Stark shift of 2-methyl-1,3-dioxolane at 60 kV/cm

Treat 2-methyl-1,3-dioxolane (SMILES CC1OCCO1), in one puckered conformation, as a rigid rotor with principal axes a, b and c, ignoring nuclear spin and any torsion or inversion (whose tunnelling can average away a component of a real dipole). Its calculated dipole (B3LYP/def2-SVPD) is 1.06 D along the a axis, 0.22 D along the b axis and 0.44 D along the c axis. With no angular momentum about the field, a state is a function of the field's direction n = (x, y, z) in the frame (a, b, c). In GHz, with its rounded rotational constants, a coupling of 0.5034 per D·kV/cm and L = −i n×∇ on the unit sphere,

H = 7.01 L_x² + 3.42 L_y² + 2.54 L_z² − 32x − 6.6y − 13.3z.

Bound its lowest eigenvalue E, and how well 60 kV/cm orients the dipole. All claims are about this model, not about experiment.

Bounds, including derived ones and any figure marked "at least", are rounded outwards (lower ones down, upper ones up), and the field term's minimum is rounded down. Gaps and percentages come from the printed bounds.

The field term alone gives E ≥ −35.2768. To use the kinetic energy, take Barta's bound E ≥ min Hψ/ψ with ψ = exp(k·n). The linear part of this local energy is (5.96k_x − 32)x + (9.55k_y − 6.6)y + (10.43k_z − 13.3)z, and the rest is −7.01(n×k)_x² − 3.42(n×k)_y² − 2.54(n×k)_z². Cancelling the linear part, with k ≈ (5.37, 0.691, 1.28), proves E ≥ −108.1, worse than before. The better choice k = (1.86, 0.31, 0.61) has

Hψ/ψ ≈ −20.914x − 3.64y − 6.938z − 1.517x² + 2.929xy + 7.761xz − 11.396y² + 2.651yz − 12.505z².

Add 14.04(x² + y² + z² − 1), which is zero, and complete the squares:

12.52(x + 0.1169y + 0.3098z − 0.835)² + 2.473(y + 0.3525z − 0.2413)² + 0.02485(z − 0.7366)² − 22.929.

Done in exact fractions, this gives E ≥ −22.93.

From above, k = (2.2, 0.36, 0.7) has |⟨n⟩| = coth 2|k| − 1/(2|k|) = 0.7861865, with |k| = 2.336579, and energy (0.7861865/2.336579)(2.98·2.2² + 4.775·0.36² + 5.215·0.7² − 32·2.2 − 6.6·0.36 − 13.3·0.7). Hence E ≤ −21.698.

For a convergent ladder, keep the spherical harmonics up to J, and within the rest replace the field term by its minimum, about −35.2768. That lowers H and leaves only shell J + 1 coupled; higher shells lie above 2.54(J + 2)(J + 3) − 35.2768. At J = 0 the coupled levels solve E = −32²/[3(−29.32 − E)] − 6.6²/[3(−25.73 − E)] − 13.3²/[3(−24.85 − E)], and the bound is the least of all these.

J | lower | Ritz (upper) | gap/|E| | time
0 | −40 | 0 | 184% | 4 ms
1 | −31 | −17 | 64% | 4 ms
2 | −22.8 | −21.1 | 7.8% | 5 ms
3 | −21.784 | −21.709 | 0.34% | 6 ms
4 | −21.7528 | −21.7507 | 0.0097% | 6 ms
5 | −21.752152 | −21.752118 | 0.00016% | 8 ms
6 | −21.752144 | −21.752143 | 4.6×10⁻⁶% | 10 ms

So the exponentials miss E by 5.4% from below and 0.25% from above, and the ladder passes them at J = 2 and J = 3. Second-order perturbation theory, −(32²/5.96 + 6.6²/9.55 + 13.3²/10.43)/3 = −64.4, is too low by at least 42. Harmonic libration about the field, with quanta 14.60 and 16.15, gives half their sum less 35.2768, or −19.9, too high by at least 1.8. Taken alone, the dipole along a gives [−19.739, −19.738], the dipole along b gives [−1.3820, −1.3819] and the dipole along c gives [−4.3967, −4.3966]; their sum is too low by at least 3.7.

E is concave in the field, and its slope against the relative field is −√(32² + 6.6² + 13.3²)⟨cos⟩, for the angle between dipole and field. At 59.4 and 60.6 kV/cm it is at least −21.47652 and −22.02816, against at most −21.75214 midway. So (−21.47652 + 21.75214)/0.01 ≤ √(32² + 6.6² + 13.3²)⟨cos⟩ ≤ (−21.75214 + 22.02816)/0.01, and for 2-methyl-1,3-dioxolane ⟨cos⟩ lies in [0.7813, 0.7825]. The last Ritz state has ⟨n⟩ = (0.739, 0.123, 0.235), uncertified, for a dipole along (0.907, 0.187, 0.377). The next eigenvalue of this H, 5.96 above E without a field, lies in [−4.497134, −4.497124] by the last row's matrices, which is 17.2550 to 17.2551 above it.

Gaps and ratios use the printed bounds unless stated. Intermediate decimals and uncertified values are each rounded from full precision. The comparisons with E use the table's best bounds, which are tighter than the worked exponentials'.